Making a bootstrap see the offset charge of a loop of three Josephson junctions

Superconducting islands 1 and 2 and the ground, 0, are joined by the junctions 1–0 (area 2), 1–2 (flux phase π) and 2–0. A junction of the default area, 1, has capacitance C and Josephson energy 0.25, in units of e²/2C. A further capacitance C joins 1–0. H = 4(n − g)ᵀc⁻¹(n − g) + V, where c is the capacitance matrix in units of C, nⱼ = −i ∂/∂φⱼ counts Cooper pairs, with no cut-off, the offset charges are g = (0.25, 0.25), and
  V = −0.5 cos φ₁ − 0.25 cos φ₂ + 0.25 cos(φ₁ − φ₂).
Bound the ground energy E₀.

Bounds, including those on the charging energy, ε and the shift, are rounded outwards (lower ones down, upper ones up). Gaps and percentages come from the printed numbers.

Here c = [4, −1; −1, 2], so the charging energy at g = 0 is (8n₁² + 8n₁n₂ + 16n₂²)/7. With the offsets it is (8n₁² + 8n₁n₂ + 16n₂² − 6n₁ − 10n₂ + 2)/7. With uⱼ = exp(iφⱼ), n − g has the same commutators as n, so squares alone can't prove more than the ground energy at g = 0. But charges are integers, which makes each of these products P nonnegative:
  n₁(n₁ − 1), n₂(n₂ − 1), (n₁ + n₂)(n₁ + n₂ − 1), (n₁ − n₂)(n₁ − n₂ − 1)

Subtracting
  0.1n₁(n₁ − 1) + 0.8n₂(n₂ − 1) + 0.5(n₁ + n₂)(n₁ + n₂ − 1)
leaves the charging energy (38n₁² + 10n₁n₂ + 69n₂² − 18n₁ − 9n₂ + 20)/70, which is at least 0.2529 for all real n. Its offset can only raise the energy, so E₀ ≥ 0.2529 + min ε, where ε is the local energy of any exp F under (38n₁² + 10n₁n₂ + 69n₂²)/70 + V. Take
  F = 0.51 cos φ₁ + 0.17 cos φ₂ − 0.14 cos(φ₁ − φ₂)
  ∂₁F = −0.51 sin φ₁ + 0.14 sin(φ₁ − φ₂)
  ∂₂F = −0.17 sin φ₂ − 0.14 sin(φ₁ − φ₂)
  ε = (−137791 − 281936 cos φ₁ − 68276 cos φ₂ + 98838 cos 2φ₁ + 8670 cos(φ₁ + φ₂) + 69730 cos(φ₁ − φ₂) + 19941 cos 2φ₂ − 47124 cos(2φ₁ − φ₂) − 30464 cos(φ₁ − 2φ₂) + 19012 cos(2φ₁ − 2φ₂))/1400000
A sum of squares proves ε ≥ −0.26, so E₀ ≥ −0.0071. On the charge states (−1, 0), (−1, 1), (0, 0), (0, 1), (1, 0),
  H = [16/7, −0.125, −0.25, 0, 0; −0.125, 2, 0.125, −0.25, 0; −0.25, 0.125, 2/7, −0.125, −0.25; 0, −0.25, −0.125, 8/7, 0.125; 0, 0, −0.25, 0.125, 4/7],
and the vector (0.11, −0.05, 1, 0.04, 0.53) gives E₀ ≤ 0.113.

Level L imposes ⟨O†O⟩ ≥ 0 on products of up to L of V's exponentials, or up to L − 1 and one charge, and ⟨O†PO⟩ ≥ 0 on products of up to L − 1. The duals are checked exactly. The gap is the distance to the best upper bound, relative to the shift E₀(g) − E₀(0) ≈ 0.218.

L | free moments | lower bound without P | with P | gap | seconds
1 | 20 | −0.18 | 0.0003 | 0.47 | 0.03
2 | 98 | −0.1186 | 0.1001 | 0.0089 | 0.3
3 | 248 | −0.116519 | 0.102014 | 1.0×10⁻⁴ | 6

A trial state with all |nⱼ| ≤ 15 gives E₀ ≤ 0.102036. At g = 0, the last bound without P and a similar trial state put E₀(0) in [−0.116519, −0.116460], so the shift lies in [0.218474, 0.218555]. At level 2 the heaviest term with P is about 0.79 O†PO, with P = n₂(n₂ − 1) and O ≈ 1 + 0.1u₁ + 0.1u₁⁻¹, rounded to tenths and without any smaller terms.

kept at level 2 (selected cases) | lower bound | part of the full gain
no P | −0.1186 | 0%
only ⟨P⟩ ≥ 0 | 0.0532 | 78.6%
only single islands' P | 0.0927 | 96.6%
only P = n₁(n₁ − 1) | −0.0753 | 19.8%
only P = n₂(n₂ − 1) | 0.0039 | 56.0%
only P = (n₁ + n₂)(n₁ + n₂ − 1) | −0.0069 | 51.1%
everything | 0.1001 | 100%

The last optimum without P has ⟨n⟩ = g, and its least ⟨P⟩ is ⟨n₂(n₂ − 1)⟩ = −0.18, which no integer charge allows.

As the first offset varies, with the products P shifted to follow it:

g₁ | E₀, from level 2 and a trial state
0 | [0.0159, 0.0190]
0.2 | [0.0805, 0.0836]
0.4 | [0.12508, 0.12593]
0.6 | [0.0607, 0.0644]
0.8 | [0.0080, 0.0108]